Ising model on the rhombohedral lattice of chains, with J₁, J₂, J₃, J₄, J₆ and J₇

The infinite rhombohedral lattice of chains consists of the integer points (x, y, z) with x − y ≡ z mod 3, with metric R² = 10x² + 10xy + 10y² + z². Each site has a spin σ = ±1, and H = Σ J σᵢσⱼ, counting each pair once, with couplings labelled by symmetry class.

class | R² | example | pairs per site
1 | 9 | (0,0,0) to (0,0,3) | 1
2 | 11 | (0,0,0) to (1,0,1) | 3
3 | 14 | (0,0,0) to (0,1,2) | 3
4 | 26 | (0,0,0) to (1,0,4) | 3
6 | 35 | (0,0,0) to (0,1,5) | 3
7 | 36 | (0,0,0) to (0,0,6) | 1

Bound the ground-state energy per site, E₀, for (J₁, J₂, J₃, J₄, J₆, J₇) = (−5, 5, 2, 3, −2, −1), (−3, 1, 1, −1, 1, 1), (4, −1, 2, 1, 1, 1) and (6, 4, 4, 3, −3, 1).

With spatial averages C = ⟨σᵢσⱼ⟩, the energy per site is E = J₁C₁ + 3J₂C₂ + 3J₃C₃ + 3J₄C₄ + 3J₆C₆ + J₇C₇. An inequality that holds in every state of a small cluster can be averaged over all the cluster's symmetry images. That makes it a linear constraint on these moments in any configuration, periodic or not. Below, a, b, c, … are the values on a cluster's sites, in order, and brackets give the classes of their pairs. Each step adds a constraint that the last optimum violates, and minimizes E again. The steps were picked from a wider search, with the final certificate known.

For (−5, 5, 2, 3, −2, −1), E = −5C₁ + 15C₂ + 6C₃ + 9C₄ − 6C₆ − C₇. Term by term, E ≥ −42 at the moments (C₁, C₂, C₃, C₄, C₆, C₇) = (1, −1, −1, −1, 1, 1).
On the triangle a (0,0,0), b (1,0,1), c (0,1,2) [ab, bc in class 2; ac in 3], ⟨(a+b+c)²⟩ = 3 + 4C₂ + 2C₃ ≥ 1, as the sum is odd, so L₁ = 1 + 2C₂ + C₃ ≥ 0. It was −2 at the last optimum; now linear programming gives E ≥ −30 at (1, −1, 1, −1, 1, 1).
On the triangle a (0,0,0), b (1,0,1), c (0,0,3) [ac in 1; ab in 2; bc in 3], (a+b−c)² ≥ 1 gives L₂ = 1 − C₁ + C₂ − C₃ ≥ 0. It was −2; now E ≥ −28 at (1, −1/3, −1/3, −1, 1, 1).
On (1,0,−2), (0,0,0), (0,0,3) [bc in 1; ab in 3; ac in 6], (a+b−c)² ≥ 1 gives L₃ = 1 − C₁ + C₃ − C₆ ≥ 0. It was −4/3; now E ≥ −124/5 at (1/5, −3/5, 1/5, −1, 1, 1).
On (0,0,−3), (0,0,0), (1,0,1) [ab in 1; bc in 2; ac in 4], (a+b+c)² ≥ 1 gives L₄ = 1 + C₁ + C₂ + C₄ ≥ 0. It was −2/5; now E ≥ −23 at (1/2, −1/2, 0, −1, 1/2, 1).
On (0,0,0), (0,1,2), (0,0,6) [ab in 3; bc in 4; ac in 7], (b+c−a)² ≥ 1 gives L₅ = 1 − C₃ + C₄ − C₇ ≥ 0. It was −1; now E ≥ −22 at (1/2, −1/2, 0, −1, 1/2, 0).
The certificate is E + 22 = 4L₁ + 3L₂ + 6L₃ + 4L₄ + L₅ + 4(1 + C₄), in which no term is negative. From above, a search of periodic cells suggests σ = −1 only where z ≡ 0, 1, 3, 6 mod 8 (8-site cell). Per cell 2 of 8, 18 of 24, 12 of 24, 24 of 24, 6 of 24 and 4 of 8 pairs are antiparallel, which matches the optimum, so E₀ = −22.
Relative to the ordering energy (a uniformly random configuration’s energy minus this one’s), 22, the gap went 91%, 36%, 27%, 13%, 4.5%, 0, and dropping one constraint reopens it to 36% (L₁), 27% (L₂), 24% (L₃), 7.3% (L₄) or 4.5% (L₅). For general couplings the multipliers are (3J₂ + 6J₃ + 9J₆ − J₁ − 2J₇)/4 on L₁, (3J₂ + 2J₇ − J₁ − 6J₃ − 3J₆)/4 on L₂, −3J₆ on L₃, (3J₁ + 3J₂ − 6J₃ − 15J₆ + 2J₇)/4 on L₄, −J₇ on L₅ and (6J₃ + 12J₄ + 15J₆ + 2J₇ − 3J₁ − 3J₂)/4 on (1 + C₄). Varying J₆ alone, the proof holds for −46/15 ≤ J₆ ≤ −14/15.

For (−3, 1, 1, −1, 1, 1), E = −3C₁ + 3C₂ + 3C₃ − 3C₄ + 3C₆ + C₇. With L₁ to L₅, E ≥ −13 at (1, 0, −1, 1, −1, −1).
On (0,0,0), (1,0,1), (0,1,5) [ab in 2; bc in 4; ac in 6], (a−b+c)² ≥ 1 gives L₆ = 1 − C₂ − C₄ + C₆ ≥ 0. It was −1; now E ≥ −10 at (1, −1/3, −1/3, 1, −1/3, −1).
On (0,0,−3), (0,0,0), (0,0,3) [ab, bc in 1; ac in 7], (a−b+c)² ≥ 1 gives L₇ = 1 − 2C₁ + C₇ ≥ 0. It was −2; now E ≥ −8 at (1, −1/3, −1/3, 1, −1/3, 1).
On the sites of L₅, (a+b−c)² ≥ 1 gives L₈ = 1 + C₃ − C₄ − C₇ ≥ 0. It was −4/3; now E ≥ −54/7 at (5/7, −3/7, −1/7, 3/7, −1, 3/7).
On the sites of L₃, (a−b+c)² ≥ 1 gives L₉ = 1 − C₁ − C₃ + C₆ ≥ 0. It was −4/7; now E ≥ −38/5 at (3/5, −1/5, −3/5, 1/5, −1, 1/5).
The certificate is E + 38/5 = (14/5)L₁ + (13/5)L₆ + (7/5)L₇ + (2/5)L₈ + (1/5)L₉ + (1/5)(1 + C₆). Take σ = −1 only where z ≡ 0, 1, 3, 4, 7 mod 10 (10-site cell). Per cell 2 of 10, 18 of 30, 24 of 30, 12 of 30, 30 of 30 and 4 of 10 pairs are antiparallel, which matches the optimum, so E₀ = −38/5.
Relative to the ordering energy, 38/5, the gap went 71%, 32%, 5.3%, 1.5%, 0, and dropping one constraint reopens it to 71% (L₁), 32% (L₆), 32% (L₇), 5.3% (L₈) or 1.5% (L₉). As C₇ = 1/5 + (2/5)L₁ + (4/5)L₆ + (1/5)L₇ − (4/5)L₈ − (2/5)L₉ − (2/5)(1 + C₆), any configuration within ε of E₀ has 1/5 − 2ε ≤ C₇ ≤ 1/5 + (4/13)ε.

For (4, −1, 2, 1, 1, 1), E = 4C₁ − 3C₂ + 6C₃ + 3C₄ + 3C₆ + C₇. With L₁ to L₉, E ≥ −20 at (−1, 1, −1, −1, −1, −1).
On (1,0,−2), (0,0,0), (0,1,2) [ab, bc in 3; ac in 4], (a+b+c)² ≥ 1 gives L₁₀ = 1 + 2C₃ + C₄ ≥ 0. It was −2; now E ≥ −14 at (−1, 1, 0, −1, −1, −1).
On the sites of L₃, (a+b+c)² ≥ 1 gives L₁₁ = 1 + C₁ + C₃ + C₆ ≥ 0. It was −1; now E ≥ −11 at (−1, 1, 0, −1, 0, −1).
On the sites of L₁, (a−b+c)² ≥ 1 gives L₁₂ = 1 − 2C₂ + C₃ ≥ 0. It was −1; now E ≥ −9 at (−1/2, 1/2, 0, −1, −1/2, −1).
On the sites of L₇, (a+b+c)² ≥ 1 gives L₁₃ = 1 + 2C₁ + C₇ ≥ 0. It was −1; now E ≥ −17/2 at (0, 1/2, 0, −1, −1, −1).
On the sites of L₆, (a+b+c)² ≥ 1 gives L₁₄ = 1 + C₂ + C₄ + C₆ ≥ 0. It was −1/2; now E ≥ −8 at (−1/2, 1/2, 0, −1, −1/2, 0).
The certificate is E + 8 = L₁₀ + 2L₁₁ + 2L₁₂ + L₁₃ + L₁₄ + (1 + C₄). Take σ = −1 only where z ≡ 0, 1, 2, 3 mod 8 (8-site cell). Per cell 6 of 8, 6 of 24, 12 of 24, 24 of 24, 18 of 24 and 4 of 8 pairs are antiparallel, which matches the optimum, so E₀ = −8.
Relative to the ordering energy, 8, the gap went 150%, 75%, 38%, 13%, 6.3%, 0, and dropping one constraint reopens it to 25% (L₁₀), 25% (L₁₁), 25% (L₁₂), 13% (L₁₃) or 6.3% (L₁₄). For general couplings the multipliers are (3J₂ + 6J₃ + 2J₇ − J₁ − 3J₆)/4 on L₁₀, J₁ − 2J₇ on L₁₁, (3J₆ + 2J₇ − J₁ − 3J₂)/2 on L₁₂, J₇ on L₁₃, 3J₆ + 2J₇ − J₁ on L₁₄ and (5J₁ − 3J₂ − 6J₃ + 12J₄ − 9J₆ − 10J₇)/4 on (1 + C₄). Varying J₇ alone, the proof holds for 1/2 ≤ J₇ ≤ 7/5.

For (6, 4, 4, 3, −3, 1), E = 6C₁ + 12C₂ + 12C₃ + 9C₄ − 9C₆ + C₇. With L₁ to L₁₄, E ≥ −67/3 at (−1/3, −1/3, −1/3, −1/3, 1, −1/3).
On a (0,0,−3), b (0,1,−1), c (0,0,0), d (1,0,1), e (0,0,3) [ac, ce in 1; bc, cd in 2; ab, bd, de in 3; ad, be in 4; ae in 7], ⟨(a+b+c+d+e)²⟩ = 5 + 4C₁ + 4C₂ + 6C₃ + 4C₄ + 2C₇ ≥ 1, so L₁₅ = 2 + 2C₁ + 2C₂ + 3C₃ + 2C₄ + C₇ ≥ 0. It was −4/3; now E ≥ −21 at (−1/3, −1/3, −1/3, −1/3, 1, 1).
On (0,0,0), (1,0,1), (0,0,6) [ab in 2; bc in 6; ac in 7], (a+b−c)² ≥ 1 gives L₁₆ = 1 + C₂ − C₆ − C₇ ≥ 0. It was −4/3; now E ≥ −93/5 at (1/5, −3/5, 1/5, −3/5, 1, −3/5).
The certificate is E + 93/5 = (3/5)L₂ + (12/5)L₃ + (11/5)L₄ + (17/5)L₁₅ + (12/5)L₁₆ + (21/5)(1 − C₆). Take σ = +1 only where z ≡ 0, 2 mod 5 (5-site cell). Per cell 2 of 5, 12 of 15, 6 of 15, 12 of 15, 0 of 15 and 4 of 5 pairs are antiparallel, which matches the optimum, so E₀ = −93/5.
Relative to the ordering energy, 93/5, the gap went 20%, 13%, 0, and dropping one constraint reopens it to 2.2% (L₃), 2.2% (L₄), 20% (L₁₅) or 13% (L₁₆). Dropping just L₂ costs nothing. The simpler choice of σ = −1 only where x + 2y + z ≡ 0, 1 mod 4 (4-site cell) has moments (0, −2/3, 1/3, −1/3, 2/3, −1), so the certificate's nonzero terms are L₃ = 2/3, L₁₆ = 2/3 and 1 − C₆ = 1/3, and it lies (12/5)·(2/3) + (12/5)·(2/3) + (21/5)·(1/3) = 23/5 above the lower bound.

The searches whose results were kept took 0.6 s.